Bounds on the lowest ²Eu and ⁴A₂g levels of He₄H⁶⁺ (centred square, R = 0.8 bohr)

Three electrons move in the continuum around fixed nuclei: He(1), He(2), He(3) and He(4) go round a square, at a distance R from H at its centre, where R = 0.8. In atomic units Ĥ = h₁ + h₂ + h₃ + 1/r₁₂ + 1/r₁₃ + 1/r₂₃, with h = −∇²/2 − 1/r_H − 2/r_He(1) − 2/r_He(2) − 2/r_He(3) − 2/r_He(4). Energies omit the nuclear repulsion, 4·2/0.8 + 4·4/1.1314 + 2·4/1.6 ≈ 29.142. The point group is D4h, with H at (0, 0, 0) and He(1) at (0.80, 0, 0) and the others placed by symmetry. In each of the sectors ²Eu (transforming like x) and ⁴A₂g (transforming like xy(x² − y²)), the levels are E₀ ≤ E₁ ≤ …, with each multiplet counted once. Enclose E₀.

Bounds are rounded outwards (lower ones and ρ down, upper ones up). Percentage gaps come from the printed numbers.

The simplest bound unites the centres. With the hydrogen-like g_A = −∇²/2 − 9/r_A, h = (1/9)g_H + (2/9)g_He(1) + (2/9)g_He(2) + (2/9)g_He(3) + (2/9)g_He(4), so dropping the repulsion and filling each g's shells gives at least −91.125 for doublets (1s² 2s) and −60.75 for quartets (1s 2s 2p). The states of h below −2 are counted by the eigenvalues above 1 of its Birman–Schwinger kernel. Expanding that in 1925 Sturmians, with a bound on the rest, shows that eigenvalue number 29 is at most 0.964, so there are only 28: 5×a₁g + 5×eu + 2×b₁g + 3×a₂u + 2×b₂g + 2×eg + b₂u + b₁u. Gaussian orbitals |i⟩ approximate those, and 2×a₁g + 2×eu + b₂g + eg more allow for correlation. Bounds on their residuals prove h ≥ Σ eᵢ|i⟩⟨i| − 2(1 − P), where P projects on all 37. These are the main ones used below, with their radius about the centre of charge, their mean inverse distance from each kind of centre (which shows where they sit) and their e:

orbital | √⟨r²⟩ | ⟨1/r_H⟩ | ⟨1/r_He(1)⟩ | e
1a₁g | 0.745 | 1.91 | 1.27 | −9.585
1eu | 0.974 | 1.23 | 1.25 | −7.361
1b₁g | 1.14 | 1.02 | 1.24 | −5.595
1a₂u | 1.12 | 1.11 | 0.88 | −5.512
2a₁g | 1.4 | 1.35 | 0.88 | −4.847
1eg | 1.5 | 0.78 | 0.73 | −3.818
2eu | 2.0 | 0.67 | 0.64 | −3.497
3eu | 1.9 | 0.64 | 0.67 | −2.797

Without repulsion a configuration has its bare energy, the sum of its e. Bazley's projection restores part of the repulsion: by Cauchy–Schwarz, 1/r₁₂ is at least the operator that is (Q r₁₂ Q)⁻¹ on a set Q of orbital pairs and 0 elsewhere. One use of it is to split Ĥ into pairs, as half the sum of hᵢ + hⱼ + 2/rᵢⱼ. Each term is then above −15.315 (³Eu) as a triplet and −16.867 (¹A₁g) as a singlet. That gives (3/4)(−15.315 − 16.867) ≥ −24.137 for doublets, which have on average 3/2 pairs of each kind, and (3/2)(−15.315) ≥ −22.973 for quartets, whose three pairs are all triplets. With the three projected repulsions kept together, a state with an electron outside P is only known to lie above the other two electrons' bound plus that electron's −2. That is a ceiling on the bounds, at −17.971 − 2 = −19.971 for doublets and −16.116 − 2 = −18.116 for quartets. With all pairs in Q, the sectors with the lowest bounds are:

sector | lowest configuration | bare | configurations | E₀ ≥
²Eu | (1a₁g)² 1eu | −9.585 − 9.585 − 7.361 = −26.531 | 2250 | −23.507
²B₁g | (1a₁g)² 1b₁g | −9.585 − 9.585 − 5.595 = −24.765 | 1094 | −21.964
²A₂u | (1a₁g)² 1a₂u | −9.585 − 9.585 − 5.512 = −24.682 | 1064 | −21.835
²B₂g | 1a₁g (1eu)² | −9.585 − 7.361 − 7.361 = −24.307 | 1152 | −21.621
²A₁g | 1a₁g (1eu)² | −9.585 − 7.361 − 7.361 = −24.307 | 1216 | −21.457
⁴A₂g | 1a₁g (1eu)² | −9.585 − 7.361 − 7.361 = −24.307 | 527 | −21.833
⁴Eu | 1a₁g 1eu 1b₁g | −9.585 − 7.361 − 5.595 = −22.541 | 999 | −20.200
⁴Eg | 1a₁g 1eu 1a₂u | −9.585 − 7.361 − 5.512 = −22.458 | 931 | −20.073
⁴B₂u | 1a₁g 1eu 1eg | −9.585 − 7.361 − 3.818 = −20.764 | 458 | −18.691
⁴B₁u | 1a₁g 1eu 1eg | −9.585 − 7.361 − 3.818 = −20.764 | 479 | −18.686

The next bare energies in ²Eu are (1a₁g)² 2eu at −22.667, 1a₁g 1eu 1b₁g at −22.541 and (1eu)³ at −22.083. The next bare energies in ⁴A₂g are 1a₁g 1eu 2eu at −20.443, 1a₁g 1eu 3eu at −19.743 and (1eu)² 2a₁g at −19.569. With Q limited to pairs of the lowest orbitals (49 s in all), the ceiling and the first two levels' bounds are:

orbitals | ²Eu ceiling | E₀ ≥ | E₁ ≥ | ⁴A₂g ceiling | E₀ ≥ | E₁ ≥
3 | −20.082 | −23.773 | −21.786 | −18.190 | −22.031 | −19.688
4 | −20.078 | −23.738 | −21.576 | −18.182 | −22.012 | −19.680
5 | −20.071 | −23.731 | −21.569 | −18.182 | −22.012 | −19.680
7 | −20.030 | −23.656 | −21.528 | −18.154 | −21.943 | −19.652
12 | −20.022 | −23.618 | −20.820 | −18.144 | −21.912 | −18.942
17 | −20.010 | −23.599 | −20.460 | −18.139 | −21.901 | −18.611
28 | −20.006 | −23.584 | −20.436 | −18.135 | −21.887 | −18.586
32 | −19.985 | −23.550 | −20.407 | −18.127 | −21.862 | −18.569
37 | −19.971 | −23.507 | −20.367 | −18.116 | −21.833 | −18.534

For a normalized ψ of K symmetrized correlated Gaussians, λ = ⟨Ĥ⟩ is an upper bound and r = (Ĥ − λ)ψ is the residual. If λ < ρ ≤ E₁, then (Ĥ − E₀)(Ĥ − ρ) ≥ 0, which gives Temple's E₀ ≥ λ − ‖r‖²/(ρ − λ). Even with half its kinetic energy, h is certified to stay above −11.6. So with T the electrons' kinetic energy and any s > 0, Ĥ + c ≥ (T + s)/2 for c = 34.8 + s/2. Dividing the product by Ĥ + c discounts the residual's short wavelengths, and gives the weighted bound E₀ ≥ λ − μ(ρ + c)/(ρ − λ) for a certified μ ≥ 2⟨r|(T + s)⁻¹|r⟩. Both norms are rounded up far enough to cover the rounding of λ.

²Eu has ρ = −20.367, s = 5 and c = 37.3:

K | λ | ‖r‖² | μ | Temple's bound | weighted bound | seconds
2 | −23.026 | 19.1 | 0.592 | −30.21 | −26.796 | 0.3
4 | −23.202 | 14.9 | 0.324 | −28.46 | −25.138 | 0.7
8 | −23.310 | 11.4 | 0.166 | −27.19 | −24.266 | 1.7
16 | −23.363 | 8.56 | 0.0717 | −26.23 | −23.769 | 4.9
32 | −23.387 | 5.67 | 0.0277 | −25.27 | −23.543 | 15
64 | −23.3967 | 2.70 | 0.00926 | −24.288 | −23.4485 | 53
128 | −23.3996 | 1.46 | 0.00242 | −23.882 | −23.4132 | 220

In the last row ρ − λ = 3.0326, so the weighted bound subtracts 0.00242·16.933/3.0326 ≤ 0.0136.

⁴A₂g has ρ = −18.534, s = 5 and c = 37.3:

K | λ | ‖r‖² | μ | Temple's bound | weighted bound | seconds
1 | −21.353 | 22.3 | 0.719 | −29.27 | −26.140 | 0.2
2 | −21.621 | 16.9 | 0.295 | −27.10 | −23.415 | 0.4
4 | −21.719 | 12.3 | 0.135 | −25.59 | −22.515 | 1.0
8 | −21.770 | 8.19 | 0.0523 | −24.31 | −22.074 | 3.2
16 | −21.7895 | 5.96 | 0.0173 | −23.63 | −21.8893 | 11
32 | −21.7955 | 2.66 | 0.00430 | −22.612 | −21.8203 | 39
64 | −21.79708 | 1.25 | 0.00103 | −22.181 | −21.80301 | 130

In the last row ρ − λ = 3.26308, so the weighted bound subtracts 0.00103·18.766/3.26308 ≤ 0.00593.

Here are the lower bounds together. In brackets is each one's gap to the best upper bound, relative to the ionization energy (the ion's ground energy, from a separate trial function, less this level's upper bound: −17.916 + 23.399 = 5.483 for ²Eu) and the mean electron repulsion (2.429 for ⁴A₂g).

method | ²Eu | ⁴A₂g
united centres | −91.125 (1235%) | −60.75 (1604%)
bare | −26.531 (57%) | −24.307 (103%)
pairs | −24.137 (13%) | −22.973 (48%)
Bazley, 37 orbitals | −23.507 (2.0%) | −21.833 (1.5%)
Temple | −23.882 (8.8%) | −22.181 (16%)
weighted | −23.4132 (0.25%) | −21.80301 (0.24%)
E₀ ∈ | [−23.4132, −23.3996] | [−21.80301, −21.79708]

⁴A₂g − ²Eu is in [1.59659, 1.61612], and the first row whose bound on ⁴A₂g proves that order is "pairs". Adding at least 29.142 for the centres puts ²Eu above 5.728, at least 11.728 above separated ground-state He⁺ + He⁺ + He⁺ + He²⁺ + H⁺ (−2 − 2 − 2 = −6). Adding at least 29.142 for the centres puts ⁴A₂g above 7.338, at least 13.338 above separated ground-state He⁺ + He⁺ + He⁺ + He²⁺ + H⁺. The lowest doublet is ²Eu, as the same methods give ²B₁g ≥ −21.964, ²A₂u ≥ −21.835, ²B₂g ≥ −21.621 and at least −21.457 in every other sector. The lowest quartet is ⁴A₂g, as the same methods give ⁴Eu ≥ −20.200, ⁴Eg ≥ −20.073, ⁴B₂u ≥ −18.691 and at least −18.686 in every other sector. The last trial functions have these means, which are not bounds (Σ runs over the electrons or their pairs, and equivalent centres are averaged):

state | kinetic energy | r₁₂ | Σ1/rᵢⱼ | Σ1/r_H | Σ1/r_He(1)
²Eu | 8.022 | 1.25 | 2.954 | 4.688 | 3.711
⁴A₂g | 9.526 | 1.40 | 2.429 | 4.138 | 3.702